Free energy of the Ising antiferromagnet on a two-dimensional net with coordination 4 and 6

The infinite net has sites A, B, C and D in each cell (x,y). The bonds are A–B, A–C, A–D, A–D(0,−1), B–C, B–D(1,0), B–D(1,−1), C–D, C–D(1,0) and their translates, where a bare letter means cell 0. Each site has a spin + or −, and δᵢⱼ is 1 for equal spins and 0 otherwise. The Boltzmann weight has a factor (1/2)^δᵢⱼ for each bond. Up to a shift of the energy's zero, that is H = −ΣJσᵢσⱼ with βJ = −0.347. Z sums these weights on a box of N sites with free boundaries. Bound p = lim (ln Z)/N, which is −βf per site.

Bounds are rounded outwards (lower ones down, upper ones up). Gaps and percentages come from the printed numbers.

Label sublattices by x mod 2, and give the states +, − independent probabilities (4/5, 1/5) on A₀ and B₁; (1/5, 4/5) on A₁ and B₀; (1/2, 1/2) on C; (1/6, 5/6) on D₀; (5/6, 1/6) on D₁. By Gibbs–Bogoliubov, p is at least any state's entropy plus its mean log weight, here 0.5361 + (22/25) ln(1/2), so p ≥ −0.0739.

Order the sites by y, then x, then letter, and write the weight as a product of one factor W per site, which depends on that site and on a few earlier ones, its shield. Summing over the last site turns its W into a number R(shield), and so on backwards, so each site multiplies Z by between min R and max R. Moving a positive factor from some sites in one W to their translates in another leaves p unchanged, and can make R more even. Each site is numbered 0, and its shield 1, 2, … is the first k of its list, but always includes those before the semicolon, with which it interacts.
A: D(0,−1); D(1,−1), B(−1,0), C(−1,0), D(−1,0), D(2,−1), D(3,−1), D(−2,0), D(4,−1), D(−3,0)
B: A, D(1,−1); B(−1,0), C(−1,0), D(2,−1), D(−1,0), D(3,−1), D(−2,0), D(4,−1), D(5,−1)
C: B, A; B(−1,0), C(−1,0), D(1,−1), D(2,−1), D(−1,0), D(3,−1), D(−2,0), D(4,−1)
D: C, A, C(−1,0), B(−1,0); D(−1,0), B, D(1,−1), D(−2,0), D(2,−1), D(−3,0)
Shield states are listed up to reversing all spins.

With nothing moved, only the sites that interact with site 0 matter.
A: W = (1/2)^δ₀₁, and R = 1/2 + 1 = 3/2 always.
B: W = (1/2)^(δ₀₁ + δ₀₂), so R(++) = 1/4 + 1 = 5/4, R(+−) = 2×1/2 = 1.
C: W = (1/2)^(δ₀₁ + δ₀₂), so R(++) = 1/4 + 1 = 5/4, R(+−) = 2×1/2 = 1.
D: W = (1/2)^(δ₀₁ + δ₀₂ + δ₀₃ + δ₀₄), so R(++++) = 1/16 + 1 = 17/16, R(++−−) = R(+−+−) = R(+−−+) = 2×1/4 = 1/2, and otherwise R = 5/8.
Hence 3/2 × 1 × 1 × 1/2 ≤ e^(4p) ≤ 3/2 × 5/4 × 5/4 × 17/16, and −0.072 ≤ p ≤ 0.229.

At k = 1, move factors from 1,2 of C to 0,1 of B.
A: W = (1/2)^δ₀₁, and R = 1/2 + 1 = 3/2 always.
B: W = (1/2)^(δ₀₁ + δ₀₂) · (4/3)^δ₀₁, so R(++) = 1/3 + 1 = 4/3, R(+−) = 2/3 + 1/2 = 7/6.
C: W = (1/2)^(δ₀₁ + δ₀₂) · (3/4)^δ₁₂, so R(++) = 3/16 + 3/4 = 15/16, R(+−) = 2×1/2 = 1.
D: W = (1/2)^(δ₀₁ + δ₀₂ + δ₀₃ + δ₀₄), so R(++++) = 1/16 + 1 = 17/16, R(++−−) = R(+−+−) = R(+−−+) = 2×1/4 = 1/2, and otherwise R = 5/8.
Hence 3/2 × 7/6 × 15/16 × 1/2 ≤ e^(4p) ≤ 3/2 × 4/3 × 1 × 17/16, and −0.050 ≤ p ≤ 0.189.

At k = 3, move factors from 1,2 of B to 0,2 of A; 2,3 of C to 0,3 of A; 1,2 of C to 0,1 of B; 2,4 of D to 0,3 of A; 1,2 of D to 0,2 of C; 1,4 of D to 0,3 of C and 3,4 of D to 0,1 of C.
A: W = (1/2)^δ₀₁ · (6/5)^δ₀₂, so R(+++) = R(++−) = 3/5 + 1 = 8/5, R(+−+) = R(+−−) = 1/2 + 6/5 = 17/10.
B: W = (1/2)^(δ₀₁ + δ₀₂) · (5/6)^δ₁₂ · (7/6)^δ₀₁, so R(+++) = R(++−) = 35/144 + 5/6 = 155/144, R(+−+) = R(+−−) = 7/12 + 1/2 = 13/12.
C: W = (1/2)^(δ₀₁ + δ₀₂) · (12/11)^δ₂₃ · (6/7)^(−δ₀₁ − δ₀₂ + δ₁₂) · (4/3)^δ₀₃, so R(+++) = 14/33 + 72/77 = 314/231, R(++−) = 7/24 + 8/7 = 241/168, R(+−+) = 7/9 + 7/12 = 49/36, R(+−−) = 7/11 + 28/33 = 49/33.
D: W = (1/2)^(δ₀₁ + δ₀₂ + δ₀₃ + δ₀₄) · (11/12)^δ₂₄ · (6/7)^(δ₁₂ + δ₃₄) · (3/4)^δ₁₄, so R(++++) = 0.0316 + 0.5051 = 0.5367, R(+++−) = 0.5357, R(++−+) = 0.3683, R(++−−) = 2×0.18367 ≈ 0.3673, R(+−++) = 0.4018, R(+−+−) = 0.4583, R(+−−+) = 0.3750, R(+−−−) = 0.4911.
Hence, rounding outwards, 8/5 × 155/144 × 314/231 × 0.3673 ≤ e^(4p) ≤ 17/10 × 13/12 × 49/33 × 0.5367, and −0.038 ≤ p ≤ 0.096.

At k = 4, move factors from 1,2 of B to 0,2 of A; 1,2 of C to 0,1 of B; 2,3 of D to 0,4 of A; 2,4 of D to 0,3 of A; 1,2 of D to 0,2 of C; 1,3 of D to 0,4 of C; 1,4 of D to 0,3 of C and 3,4 of D to 0,1 of C.
A: W = (1/2)^δ₀₁ · (7/6)^δ₀₂ · (6/5)^(δ₀₃ + δ₀₄), so R(++++) = 21/25 + 1 = 46/25, R(+++−) = R(++−+) = 7/10 + 6/5 = 19/10, R(++−−) = 7/12 + 36/25 = 607/300, R(+−++) = 18/25 + 7/6 = 283/150, R(+−+−) = R(+−−+) = 3/5 + 7/5 = 2, R(+−−−) = 1/2 + 42/25 = 109/50.
B: W = (1/2)^(δ₀₁ + δ₀₂) · (6/7)^δ₁₂ · (5/4)^δ₀₁, and R = 15/56 + 6/7 = 9/8 always.
C: W = (1/2)^(δ₀₁ + δ₀₂) · (4/5)^δ₁₂ · (6/5)^(δ₀₁ + δ₀₂ + δ₀₃ + δ₀₄), so R(++++) = 0.415 + 0.800 = 1.215, R(+++−) = R(++−+) = 0.346 + 0.960 = 1.306, R(++−−) = R(+−+−) = R(+−−+) = 0.288 + 1.152 = 1.440, R(+−++) = R(+−−−) = 0.864 + 0.600 = 1.464.
D: W = (1/2)^(δ₀₁ + δ₀₂ + δ₀₃ + δ₀₄) · (5/6)^(δ₁₂ + δ₁₃ + δ₁₄ + δ₂₃ + δ₂₄ + δ₃₄), so R(++++) = 0.0209 + 0.3349 = 0.3558, R(++−−) = R(+−+−) = R(+−−+) = 2×0.1736 = 0.3472, and otherwise R = 0.3617.
Hence, rounding outwards, 46/25 × 9/8 × 1.214 × 0.3472 ≤ e^(4p) ≤ 109/50 × 9/8 × 1.464 × 0.3617, and −0.035 ≤ p ≤ 0.066.

Next, arbitrary moved factors are optimized for each side separately, the lower one by a local search. The upper bound is then the Markov entropy decomposition, which replaces the entropy per site by that of a site given its shield. Gaps are relative to Δ = p + 0.0866, the gain over uniformly random states, which is 0.111 at the midpoint of the best bounds.
k | shield states | p ≥ | p ≤ | gap/Δ | time
1 | 13 | −0.043 | 0.081 | 112% | 0.05 s
2 | 14 | −0.029 | 0.065 | 85% | 0.05 s
3 | 20 | −0.004 | 0.053 | 51% | 0.05 s
4 | 32 | 0.012 | 0.039 | 24% | 0.06 s
6 | 128 | 0.0216 | 0.0264 | 4.3% | 0.1 s
8 | 512 | 0.02359 | 0.02441 | 0.74% | 0.3 s
10 | 2,048 | 0.023987 | 0.024024 | 0.033% | 5 s

The Bethe approximation, 0.0459, lies 20% of Δ above the best upper bound. At k = 8, the upper bound is 0.229 with nothing moved, no better with one-site factors, 0.02675 with pairs, no better with triples and 0.02441 with four-site factors, as with all factors.

The local distribution that attains the k = 10 upper bound has, uncertified, ⟨δᵢⱼ⟩ = 0.370, against 0.391 in the product state. With the weight (1/2)^(δᵢⱼ) changed to w^(δᵢⱼ), the bounds on p are these.
w | product state ≥ | k = 8 ≥ | k = 8 ≤
1/5 | −0.628 | −0.672 | −0.606
1/3 | −0.353 | −0.2930 | −0.2857
2/5 | −0.242 | −0.1559 | −0.1527
1/2 | −0.074 | 0.02359 | 0.02441
3/5 | 0.118 | 0.18137 | 0.18154
2/3 | 0.236 | 0.277821 | 0.277868
4/5 | 0.442 | 0.4551551 | 0.4551568